A stack of two layers of electrons

Fermions with the Coulomb interaction fill parallel planes, each with density 1/(πr_s²) and a neutralizing background in that plane, with no tunnelling. In Hartree units, we bound the ground-state energy per particle, ε, for d = 2, 4 and 10.

Layer | Height z | Charge | r_s | Flavours | Principal masses
1 | 0 | −1 | 4 | 4 | 2
2 | d | −1 | 6 | 2 | 1, 5

Bounds on ε are rounded outwards (lower ones down, upper ones up). Gaps and the trial's gain come from the printed numbers.

A layer with ν flavours has kinetic energy at least t = 1/(ν m r_s²), and its Fermi sea has the exchange energy −8/(3π√ν r_s), with m the masses' geometric mean and exchange reduced by the ellipse. From above, each layer is independently a sea, a polarized sea or a crystal (a polarized determinant of Gaussians on a triangular lattice). Let x be its share of the particles.

Layer | Share x | t | Exchange | Best state | Kinetic | Potential
1 | 9/13 | 0.00781 | −0.106 | crystal | 0.0449 | −0.2358
2 | 4/13 | 0.00621 | −0.0961 | crystal | 0.0289 | −0.1624
So Σxt = 0.00732 and ε ≤ −0.173.

From below (Onsager, Lieb–Narnhofer), smear each charge of layer i, and its background, over a ball of radius Rᵢ, and let zᵢⱼ be the layers' distances. By Newton's theorem that can only lower repulsion. The smeared energy is positive, once the self-energies 3x/(5R) are added. A sheet's potential is −2πn|z|, so unsmearing the backgrounds costs xᵢ⟨|zᵢⱼ + h − h′| − zᵢⱼ⟩/r_s,j² for each ordered pair of layers, h and h′ being heights in their balls. Within a layer that's 18xR/(35r_s²). For hollow shells 3/5 and 18/35 become 1/2 and 2/3.

d = 2 | 1 | 2
R | 3.8 | 4
R/r_s | 0.95 | 0.67
self-energy | 0.10931 | 0.04615
own background | 0.08456 | 0.01758
The overlap 1–2 (3.8 + 4 > 2) costs 0.02281. So ε ≥ 0.00732 − 0.15546 − 0.10214 − 0.02281, which certifies −0.274.

d = 4 | 1 | 2
R | 4 | 4.8
R/r_s | 1.0 | 0.80
self-energy | 0.10385 | 0.03846
own background | 0.08901 | 0.02110
The overlap 1–2 (4 + 4.8 > 4) costs 0.00660. So ε ≥ 0.00732 − 0.14231 − 0.11011 − 0.00660, which certifies −0.252.

d = 10 | 1 | 2
R | 4.3 | 6.5
R/r_s | 1.1 | 1.1
self-energy | 0.09660 | 0.02840
own background | 0.09569 | 0.02857
The overlap 1–2 costs less than 0.00001. So ε ≥ 0.00732 − 0.12500 − 0.12426 − 0.00001, which certifies −0.242.

ε ≥ | d = 2 | d = 4 | d = 10
equal shells | −0.286 (R = 3.1) | −0.264 (R = 3.4) | −0.256 (R = 3.8)
unequal shells | −0.286 | −0.263 | −0.252
unequal balls | −0.274 | −0.252 | −0.242
best gap/0.180, the trial's gain over Σxt | 56% | 44% | 38%